Ground-state bootstrap of a loop of three Josephson junctions

Superconducting islands 1 and 2 and the ground, 0, are joined by the junctions 1–0, 1–2 (area 0.5, flux phase π) and 2–0. A junction of the default area, 1, has capacitance C and Josephson energy 4, in units of e²/2C. H = 4nᵀc⁻¹n + V, where c is the capacitance matrix in units of C, nⱼ = −i ∂/∂φⱼ counts Cooper pairs, with no cut-off, and
  V = −4 cos φ₁ − 4 cos φ₂ + 2 cos(φ₁ − φ₂).
Bound the ground energy E₀ on both sides.

Bounds, including derived ones, are rounded outwards (lower ones down, upper ones up). Gaps and growth factors come from the printed numbers.

Here c = [1.5, −0.5; −0.5, 1.5], so the charging energy is 3n₁² + 2n₁n₂ + 3n₂². The ground state is invariant under (φ₁, φ₂) → (−φ₁, −φ₂) and (φ₁, φ₂) → (φ₂, φ₁). For an angle θ, write i[H, θ] = 2κm with [θ, m] = i, and V′ = i[m, V]. The stationarity of m sin tθ is the recursion 2κt⟨m cos tθ m⟩ = ⟨V′ sin tθ⟩ − ½κt³⟨cos tθ⟩. For instance, at t = 1:
  θ = φ₁: κ = 3, m = (3n₁ + n₂)/3, V′ = (12 sin φ₁ + 4 sin φ₂ − 4 sin(φ₁ − φ₂))/3
    ⟨m cos θ m⟩ = (12 − 9⟨cos φ₁⟩ − 4⟨cos φ₂⟩ − 12⟨cos 2φ₁⟩ − 4⟨cos(φ₁ + φ₂)⟩ + 4⟨cos(φ₁ − φ₂)⟩ + 4⟨cos(2φ₁ − φ₂)⟩)/36
  θ = φ₁ − φ₂: κ = 4, m = 0.5n₁ − 0.5n₂, V′ = 2 sin φ₁ − 2 sin φ₂ − 2 sin(φ₁ − φ₂)
    ⟨m cos θ m⟩ = −0.125 + 0.125⟨cos φ₁⟩ + 0.125⟨cos φ₂⟩ − 0.25⟨cos(φ₁ − φ₂)⟩ − 0.125⟨cos(2φ₁ − φ₂)⟩ − 0.125⟨cos(φ₁ − 2φ₂)⟩ + 0.125⟨cos(2φ₁ − 2φ₂)⟩

For a real periodic F, H is the local energy ε = (H exp F)/exp F plus a positive form in the operators ∂ⱼ − ∂ⱼF. Take
  F = 0.6 cos φ₁ + 0.6 cos φ₂ − 0.2 cos(φ₁ − φ₂)
  ∂₁F = −0.6 sin φ₁ + 0.2 sin(φ₁ − φ₂)
  ∂₂F = −0.6 sin φ₂ − 0.2 sin(φ₁ − φ₂)
  ε = −1.16 − 1.96 cos φ₁ − 1.96 cos φ₂ + 0.54 cos 2φ₁ + 0.36 cos(φ₁ + φ₂) + 0.84 cos(φ₁ − φ₂) + 0.54 cos 2φ₂ − 0.24 cos(2φ₁ − φ₂) − 0.24 cos(φ₁ − 2φ₂) + 0.08 cos(2φ₁ − 2φ₂)
A sum of squares proves ε ≥ −3.37, so E₀ ≥ −3.37. With more harmonics,
  F = 0.77 cos φ₁ + 0.77 cos φ₂ − 0.03 cos 2φ₁ − 0.01 cos(φ₁ + φ₂) − 0.18 cos(φ₁ − φ₂) − 0.03 cos 2φ₂
  ε = −1.8547 − 1.2434 cos φ₁ − 1.2434 cos φ₂ + 0.52935 cos 2φ₁ + 0.4697 cos(φ₁ + φ₂) + 0.6823 cos(φ₁ − φ₂) + 0.52935 cos 2φ₂ − 0.1386 cos 3φ₁ − 0.077 cos(2φ₁ + φ₂) − 0.231 cos(2φ₁ − φ₂) − 0.077 cos(φ₁ + 2φ₂) − 0.231 cos(φ₁ − 2φ₂) − 0.1386 cos 3φ₂ + 0.0054 cos 4φ₁ + 0.0024 cos(3φ₁ + φ₂) + 0.0216 cos(3φ₁ − φ₂) + 0.004 cos(2φ₁ + 2φ₂) + 0.0612 cos(2φ₁ − 2φ₂) + 0.0024 cos(φ₁ + 3φ₂) + 0.0216 cos(φ₁ − 3φ₂) + 0.0054 cos 4φ₂
Now ε ≥ −3.04, so E₀ ≥ −3.04.

At level L, an operator O combines products of up to L of V's exponentials, and of up to L − 1 with one nⱼ. Every state has ⟨O†O⟩ ≥ 0, and the ground state is stationary and has ⟨O†[H, O]⟩ ≥ 0 too. The least and greatest ⟨H⟩ that they allow bound E₀, by exactly checked semidefinite duals. The gap is from the lower bound to the best trial energy, relative to the energy gained from V, −E₀ ≈ 2.80.

L | operators | lower, from ⟨O†O⟩ alone | lower | upper | gap | seconds
1 | 9 | −3.36 | −3.15 | none | 0.12 | 0.1
2 | 33 | −2.852 | −2.8029 | −1.77 | 9.5×10⁻⁴ | 0.3
3 | 75 | −2.8061 | −2.8002622 | −2.40 | 3.2×10⁻⁶ | 1

Trial states give E₀ ≤ −2.749 (a product state) and E₀ ≤ −2.8002533 (all |nⱼ| ≤ 15). The bootstrap's upper bound can't pass about −2.56, the ground energy with n shifted by (0.5, 0.5), whose commutators are the same. With constraints left out at level 2:

restriction | lower | distance from the best trial energy grows by
no exponential multiplies an nⱼ | −2.875 | ×28
only multiples of one term's angle | −2.8060 | ×2.2
⟨O†[H, O]⟩ ≥ 0 only at level 1, stationarity kept | −2.847 | ×18
no product of two exponentials | −2.874 | ×28
no new operator uses φ₁ − φ₂ | −2.815 | ×5.6

The constraints bound other means too. The last two columns are uncertified.

mean of | certified at level 2, with ⟨H⟩ ≤ the trial energy | an optimum of ⟨O†O⟩ ≥ 0 at level 1 | product state
cos φ₁ | [0.566, 0.586] | 0.60 | 0.60
cos(φ₁ − φ₂) | [0.238, 0.270] | 0.22 | 0.36
n₁² | [0.203, 0.219] | 0.16 | 0.22
n₁n₂ | [0.0164, 0.0191] | 0.020 | 0 within 10⁻⁴

The mean of 2 cos(φ₁ − φ₂) is provably positive, so that term is frustrated. O = −sin φ₁ + sin φ₂ − 0.6 sin(φ₁ − φ₂) has zero mean, ⟨O[H, O]⟩ ≤ 4.991 and ⟨O²⟩ ≥ 1.794, so E₁ − E₀ ≤ 2.783 (diagonalization gives 2.461). With a flux phase of 0 on junction 1–2 instead, level 2 and a trial state put E₀ in [−4.809, −4.796], lower by at least 1.99. With a flux phase of π/2 on junction 1–2 instead, level 2 and a trial state put E₀ in [−4.0320, −4.0239], lower by at least 1.22.